Linear HeHHe⁴⁺ along a magnetic field of 4.7e9 T

Nuclei of charges 2, 1 and 2 are fixed on the z axis at −0.3, 0 and 0.3, at distances r₁, r₂ and r₃ from the electron. In atomic units the nonrelativistic electron has H = ½(p + A)² − 10000 − 2/r₁ − 1/r₂ − 2/r₃, with A = 10000(−y, x, 0), so B = 20000, and the lowest Landau level is at 0. In the 3D continuum, enclose E, the second level with L_z = −2.

Bounds, including those on constants and percentages, are rounded outwards (lower ones down, upper ones up), as are the least and greatest depths. Gaps and percentages come from the printed numbers.

The Landau level n costs 20000n. Let Vₙ(z) be the attraction's element between levels 0 and n. A unit charge at the origin has V₀ = 100·[(3 − 4ζ² + 4ζ⁴)g + 6ζ − 4ζ³]/8, with ζ = 100·|z| and g = √π exp(ζ²) erfc ζ. That peaks at (3/8)√(10000π) ≤ 66.5, where (Vₙ/V₀)² = 1/12, 3/128 and 5/512 for n = 1, 2, 3, and falls as 1/|z| − 0.00015/|z|³. On n ≥ 1, a computed matrix norm gives 1/r ≤ 0.53n√B, so the attraction uses at most 5·0.53/√20000 ≤ 0.019 of those levels' cost. Completing the square on them puts E between the second levels of the 1D wells V₀ (of all the nuclei) and
  W = V₀ + Y/0.981,  Y = Σ Vₙχₙ over all n ≥ 1.
Freezing z gives χₙ = Vₙ/(20000n), and Schur's test allows the smoothed χₙ = (20000n + ½p_z²)⁻¹Vₙ. The table's Y is summed from unrounded Vₙ.
z | axial attraction | V₀ | V₁ | V₂ | frozen Y | smoothed Y
0 | ∞ | 79.8 | 19.2 | 10 | 0.022 | 0.018
0.15 | 24.4 | 24.3 | 0.0769 | 6.9e-4 | 3.0e-7 | 3.0e-7
0.3 | ∞ | 140 | 38.4 | 20 | 0.089 | 0.073
0.305 | 407 | 130 | 31.3 | 15 | 0.056 | 0.051
0.31 | 207 | 113 | 20.8 | 7.8 | 0.023 | 0.024
0.32 | 106 | 83.5 | 8.51 | 1.9 | 0.0037 | 0.0044
0.34 | 56.1 | 52.1 | 1.97 | 0.19 | 2.0e-4 | 2.3e-4
0.4 | 25.4 | 25.1 | 0.165 | 0.0033 | 1.4e-6 | 1.4e-6
0.7 | 8.43 | 8.42 | 0.00312 | 3.7e-6 | 4.9e-10 | 4.9e-10

The nodes of u″ = −q²u, q² = 2(depth + ε), count the levels below ε. Take ε = −57.9 with the frozen W's greatest depth in each step, and ε = −26.9 with V₀'s least. Start from u(0) = 0, by symmetry, and carry q and u′/u unrounded.
z | greatest | q | final u′/u | least | q | final u′/u
0 to 0.21 | 79.9 | 6.63 | 1.19 | 23.9 | 2.45i | 5.17
0.21 to 0.25 | 45.5 | 4.98i | 2.07 | 30.4 | 2.65 | 4.05
0.25 to 0.27 | 65.5 | 3.90 | 1.70 | 45.3 | 6.07 | 3.06
0.27 to 0.284 | 94.8 | 8.59 | 0.645 | 65.2 | 8.75 | 1.90
0.284 to 0.295 | 131 | 12.1 | −0.966 | 94.5 | 11.6 | 0.399
0.295 to 0.309 | 140 | 12.8 | −3.34 | 116 | 13.3 | −2.11
0.309 to 0.32 | 117 | 10.9 | −4.82 | 83.4 | 10.6 | −3.44
0.32 to 0.34 | 83.6 | 7.17 | −6.48 | 52 | 7.09 | −4.78
0.34 to 0.36 | 52.2 | 3.38i | −7.19 | 37.8 | 4.67 | −5.78
0.36 to 0.41 | 38 | 6.31i | −8.07 | 23.1 | 2.76i | −7.57
Beyond 0.41 the depths 23.3 and 0 add a node if u′/u < −8.32 and −7.33. With 0 and 1 nodes in z > 0, −57.9 ≤ E ≤ −26.9.

With fine steps, and χ₁ to χ_N smoothed and used in the trial f(z)(|0⟩ + Σχₙ|n⟩):
N | lower | upper | gap/binding | seconds
0 | −37.3693 | −37.3595 | 0.026% | 0.8
1 | −37.3688 | −37.3651 | 0.0099% | 0.8
3 | −37.3687 | −37.3658 | 0.0078% | 0.8
10 | −37.3687 | −37.3659 | 0.0075% | 0.8
40 | −37.3687 | −37.3659 | 0.0075% | 0.8
Relative gaps use the electron's binding energy at the best upper bound, 37.3659, or about 1020 eV. The adiabatic approximation, which keeps V₀ alone, has its level between −37.3621 and −37.3595. So the fine steps account for a gap of at most 0.0070%, and that approximation misses between 0.010% and 0.025% of the binding.

The adiabatic state has ⟨V₀⟩ ≈ 53.3 and √⟨z²⟩ ≈ 0.322 (uncertified), and rms distance from the axis √(6/20000) ≈ 0.0173.

At spacing R the nuclei repel with 6/R:
R | E from | to | total from | to
0.075 | −21.910 | −21.906 | 58.090 | 58.094
0.15 | −34.506 | −34.502 | 5.494 | 5.498
0.225 | −37.476 | −37.472 | −10.810 | −10.805
0.3 | −37.369 | −37.365 | −17.369 | −17.365
0.45 | −35.873 | −35.870 | −22.540 | −22.536
0.6 | −34.756 | −34.752 | −24.756 | −24.752
1.2 | −33.023 | −33.020 | −28.023 | −28.020
These points don't bracket a minimum. A lone He⁺ with L_z = −2 has its lowest level between −31.347 and −31.344, below every total here.